Lower bounds from spin-reflection positivity for an open chain of 13 sites in the attractive Hubbard model

The 13 sites have one orbital each, and the 12 bonds are 1–2–…–13. The Hamiltonian is H = −t Σ hᵢⱼ + U Σ nᵢ↑nᵢ↓, where hᵢⱼ = Σσ (c†ᵢσ cⱼσ + h.c.) hops along a bond. Here t = 1 and U = −2, so energies are in units of t.

E(N) is the lowest energy of this finite lattice model with N electrons. We certify E(4) and its even neighbours.

Bounds are rounded outwards (lower ones down, upper ones up), unless marked ≈. Differences and percentages come from the printed numbers, and errors marked < are rounded up.

Every multiplet of 4 electrons has a state with two of each spin. Its amplitudes form a 78×78 matrix W, indexed by the up and down occupations a and b. H acts as L(W) = TW + WT + D∘W, where T is the one-body operator for two spinless fermions, ∘ multiplies entries and D(a, b) = −2a·b. So D is minus a Gram matrix.

Replacing a Hermitian W by |W| can't raise that term and changes no other, so some lowest state has W₀ ⪰ 0 (Lieb). If W ≻ 0 and L(W) ⪰ eW, then E(4) tr(W₀W) = tr(W₀L(W)) ≥ e tr(W₀W). This matrix form of Barta's bound needs only 78×78 factorizations for 6,084 amplitudes. The one-electron levels are ±1.950, ±1.802, ±1.564, ±1.247, ±0.868, ±0.445 and 0. W = 1 has L(W) = 2T − 4, so the lowest two give e ≈ 2×(−3.752) − 4 = −11.504. The best determinant found gives −8.28239 and a converged Lanczos vector −8.76160. Errors below are measured from the latter, as shares of the correlation energy between the two, 0.47921.

The matrix exp(−βT) is a number-projected BCS state, and multiplying its entries by exp(−gD), a Gutzwiller factor, keeps it positive. With tr W² = 1 and δ = 10⁻⁷ added to the diagonal, the largest e and the Rayleigh quotient bracket E(4) (a dash is below −100):

β | g = 0 | g = 0.05 | g = 0.1 | g = 0.2 | g = 0.3
0.3 | [−10.0, −7.0] | [−10.1, −6.8] | [−10.2, −6.6] | [−10.4, −6.3] | [−10.5, −5.9]
0.5 | [−9.48, −7.94] | [−9.58, −7.81] | [−9.68, −7.6] | [−9.9, −7.2] | [−10.1, −6.8]
0.7 | [−15.5, −8.27] | [−9.27, −8.23] | [−9.37, −8.14] | [−9.56, −7.86] | [−9.76, −7.4]
1.5 | [–, −8.42] | [−30, −8.53] | [−14.0, −8.59] | [−9.02, −8.57] | [−9.20, −8.38]
3 | [–, −8.38] | [−38, −8.50] | [−21, −8.60] | [−12.7, −8.679] | [−10.8, −8.59]
10 | [–, −8.24] | [−48, −8.35] | [−29, −8.44] | [−18.3, −8.55] | [−15.1, −8.53]

The best lower bound here, at β = 1.5 and g = 0.2, errs by 54%, and the best upper bound, at β = 3 and g = 0.2, by 17%. The latter state's own lower bound is worse than that of W = 1. Lanczos vectors grown from W = 1 needn't be positive, so δ is tuned for their lower bounds.

steps | least eigenvalue of W | δ | E(4) ≥ | error | E(4) ≤ | error
4 | −0.02 | 0.1 | −9.56 | 167% | −8.315 | 93%
8 | −0.006 | 0.1 | −9.32 | 117% | −8.704 | 12%
12 | −7×10⁻⁴ | 0.01 | −9.41 | 135% | −8.7529 | 1.8%
16 | −3×10⁻⁴ | 0.003 | −9.03 | 56% | −8.7605 | 0.23%
24 | 10⁻⁵ | 3×10⁻⁴ | −8.800 | 8.0% | −8.76159 | 0.0021%
32 | 2×10⁻⁵ | 3×10⁻⁵ | −8.7643 | 0.56% | −8.76160 | <0.003%

After 72 Lanczos steps, W's eigenvalues begin 0.838, 0.325, 0.259, 0.177 and 0.153. With δ = 10⁻⁷ it proves −8.76162 ≤ E(4) ≤ −8.76160, in 0.03 s. Other sectors go the same way.

N | size of W | free electrons | E(N) ≥ | E(N) ≤ | E(N) − E(N − 2)
2 | 13 | −3.900 | −4.4407 | −4.4406 | –
4 | 78 | −7.504 | −8.7617 | −8.7616 | [−4.3211, −4.3209]
6 | 286 | −10.632 | −12.8404 | −12.8403 | [−4.0788, −4.0786]
8 | 715 | −13.126 | −16.5431 | −16.5430 | [−3.7028, −3.7026]

So at N = 4 the next pair costs 0.2421 to 0.2425 more than the last, against 0.476 for free electrons.